Quantum free energy of a crystal with the Lieb structure at T = 1/2

An infinite planar crystal has lattice vectors (2, 0) and (0, 2), with A of mass 4 at (0, 0) and B of mass 1 at (1, 0), (0, 1). Each pair along a unit vector n has energy ½κ(n·(u − u′))² in its in-plane displacements, with κ = 4 at distance 1 and κ = 1 at distance √2. With ħ and Boltzmann's constant 1, bound W, the excess of the quantum over the classical free energy per mode.

Bounds are rounded outwards (lower ones down, upper ones up), and the gaps between them come from the printed numbers.

W is the mean of g = T ln(sinh y/y), y = √x, over the eigenvalues x = ω² of D, the matrix of force constants with each row divided by the mass of its site. As a sum of T ln(1 + x/ν²) over Matsubara frequencies ν, g(x) has derivatives of alternating sign. Since (a − b)² ≤ 2a² + 2b² for each spring, x is at most twice the highest ω² of one atom with the rest clamped, so x ≤ 20.

Site A has four springs of 4 to mass 1, so its own block of D has eigenvalues 2, 2 and it adds to tr D² 2×2² + 4×4 = 24.
Each of the two sites B has two springs of 4 to mass 4 and four springs of 1 to mass 1, so its own block of D has eigenvalues 2, 10 and it adds to tr D² 2² + 10² + 2×4 + 4×1 = 116.

For k = 0, 1, …, the moments mₖ = ⟨xᵏ⟩ begin 1, 14/3, 128/3, 1376/3, 15388/3, 58168, 1994312/3, 7640304. The means of (20 − x)xᵏ begin 46/3, 152/3, 1184/3, 4044, 133256/3, 1495768/3.

A Gauss, Radau or Lobatto rule replaces the spectrum by a few weighted nodes with the same moments up to order K, fixing none, one or both ends of x's range as nodes. The others are the roots of a polynomial that is orthogonal under the weight which vanishes at those ends. The rule integrates a Hermite interpolant of g, whose remainder has one sign, so rules with a node at 0 give lower bounds and the others upper bounds.
K = 1: Lobatto gives (23/30) g(0) + (7/30) g(20), so W ≥ 0.266.
   Gauss gives g(14/3), so W ≤ 0.342.
K = 2: Radau gives (47/96) g(0) + (49/96) g(64/7), so W ≥ 0.311.
   Radau gives (529/576) g(76/23) + (47/576) g(20) ≈ 0.230 + 0.093, so W ≤ 0.323.
K = 3: Lobatto gives (49/111) g(0) + 0.5327 g(148/19) + (3/116) g(20) ≈ 0 + 0.28437 + 0.02950, so W ≥ 0.3138.
   Gauss, from the roots of 47x² − 584x + 720, gives 0.66022 g(1.3879) + 0.33978 g(11.038) ≈ 0.0731 + 0.2425, so W ≤ 0.3156.
K = 4: Radau, from the roots of 360x² − 4913x + 9536, gives 0.2064 g(0) + 0.4802810 g(2.343346) + 0.31327 g(11.304) ≈ 0 + 0.087391 + 0.227938, so W ≥ 0.31532.
   Radau, from the roots of 3920x² − 47263x + 55276, gives 0.647226 g(1.31240) + 0.349870 g(10.7445) + 0.002904 g(20) ≈ 0.067923 + 0.244229 + 0.003312, so W ≤ 0.31547.
K = 5: Lobatto, from the roots of 27638x² − 368164x + 661855, gives 0.1815 g(0) + 0.49674431 g(2.1422218) + 0.32109674 g(11.178713) + 0.00065409 g(20) ≈ 0 + 0.08308897 + 0.23151998 + 0.00074599, so W ≥ 0.315354.
   Gauss, from the roots of 2953x³ − 51454x² + 216813x − 170866, gives 0.556313 g(1.02096) + 0.151221 g(4.94693) + 0.2924662 g(11.45643) ≈ 0.045817 + 0.054430 + 0.215133, so W ≤ 0.315380.
K = 6: Radau, from the roots of 85433x³ − 1838534x² + 11048070x − 14212370, gives 0.1346 g(0) + 0.5132165 g(1.759450) + 0.094934 g(8.1279) + 0.2572093 g(11.63284) ≈ 0 + 0.0712711 + 0.0525366 + 0.1915619, so W ≥ 0.315369.
   Radau, from the roots of 1201299x³ − 19661722x² + 72887570x − 51599810, gives 0.51488 g(0.92629) + 0.1817154 g(4.082669) + 0.3032030 g(11.35809) + 0.0002024 g(20) ≈ 0.0385844 + 0.0550875 + 0.2214718 + 0.0002308, so W ≤ 0.315375.

Gaps are relative to the last row's midpoint, W ≈ 0.315.
K | W ≥ | W ≤ | gap/W
6 | 0.3153695 | 0.3153745 | 0.0016%
7 | 0.31537016 | 0.31537093 | 0.00024%
8 | 0.315370779 | 0.315370864 | 2.7×10⁻⁵%
These rules and 18 exact moments took 0.2 s. The Wigner–Kirkwood series begins 7/18 − 16/135 + 688/8505 − 3847/56700 ≈ 0.2834. At K = 8, knowing only x ≤ 40 gives W ≤ 0.315370887, and having no ceiling W ≤ 0.315370925, which multiply the gap by 1.3 and 1.7.

The derivatives of √x alternate too, so the K = 8 rules put the zero-point energy per mode at 0.924 ≤ ⟨ω⟩/2 ≤ 0.939.